Casimir inequalities for the spin-(1, ½) Heisenberg comb

Each cell n ∈ ℤ has spins aₙ and bₙ of lengths 1 and ½ (ħ = 1), and

H = Σₙ [aₙ·aₙ₊₁ + aₙ·bₙ].

Bound the ground-state energy per cell, e, in exact rationals by adding angular momenta.

Bounds and percentage ranges are rounded outwards (lower ends down, upper ends up), but a fraction's decimal after ≈ is rounded to the nearest. The gap and percentages come from the printed bounds.

Averaged over n, let x = ⟨aₙ·aₙ₊₁⟩ and y = ⟨aₙ·bₙ⟩, so that e = x + y. A block here is two groups of spins, with one coupling inside each and one between them. The pairs in a group of total length A add up to [A(A + 1) − Σs(s + 1)]/2, and groups of lengths A ≥ B have a scalar product in [−B(A + 1), AB]. A block's lowest level is a linear inequality on the means, and a linear program combines these.

Single bonds give x ≥ −2 and y ≥ −1, so e ≥ −2 − 1 = −3.

Blocks of three spins:
- a₂·(a₁ + a₃) ≥ −1×(2 + 1), so x ≥ −3/2 (the last optimum had −2).
Then e = x + y ≥ −3/2 − 1 = −5/2 = −2.5. An optimal point is x = −3/2, y = −1.

Blocks of four spins:
- a₂·(a₁ + b₂ + a₃) ≥ −1×(5/2 + 1), so 2x + y ≥ −7/2 (was −4).
Then e = (1/2)(2x + y) + (1/2)y ≥ −7/4 − 1/2 = −9/4 = −2.25. An optimal point is x = −5/4, y = −1. Such blocks of five or six gain nothing in x and y alone.

All two-group blocks of up to six among seven consecutive spins (ordered a₁, b₁, a₂, …), with 10 unknowns, stay at −9/4.

From above, take products of blocks in which two groups at full length are coupled to their least total spin. The projection theorem gives the moments, and a bond between blocks has their product. Periods of 1, 2, 3 and 4 cells were searched.
- Single spins, repeated every two cells: point a₁, b₂ up and b₁, a₂ down. Then x = −1 and y = −1/2, so e ≤ −3/2 = −1.5.
- Pairs: nothing lower was found.
- Up to five spins, repeated every two cells: couple a₁ + b₂ (spin 3/2) with b₁ + a₂ (spin 3/2) to a singlet, so that, for example, ⟨a₁·a₂⟩ = −5/3, ⟨b₁·b₂⟩ = −5/12 and ⟨a₁·b₁⟩ = −5/6. Then x = (−5/3 + 0)/2 = −5/6 and y = −5/6, so e ≤ −5/3 ≈ −1.6667.

Numerically, weighted clusters of 10 spins certify e ≥ −2.069 (0.4 s for the best cluster tried), and a matrix-product state of bond dimension 32 certifies e ≤ −2.022 (0.6 s). The gap between the rational bounds −9/4 and −5/3 is 0.583, about 29% of |e| ≈ 2.022. By the numerical bounds, the rational lower bound's own error is 31 to 40% of that gap.

The matrix-product state has x = −1.184 and y = −0.838 (uncertified). Its excess over −9/4 is the sum of each inequality's slack times its multiplier:

inequality | slack | multiplier | product
2x + y ≥ −7/2 | 0.294 | 1/2 | 0.147
y ≥ −1 | 0.162 | 1/2 | 0.081

These products, from the rounded means, add up to 0.228.

With coupling J on the y bonds, e = x + Jy. The inequalities above give:

J | optimal x, y | e ≥
0 to 1/2 | −3/2, −1/2 | −3/2 − (1/2)J
1/2 to 4 | −5/4, −1 | −5/4 − J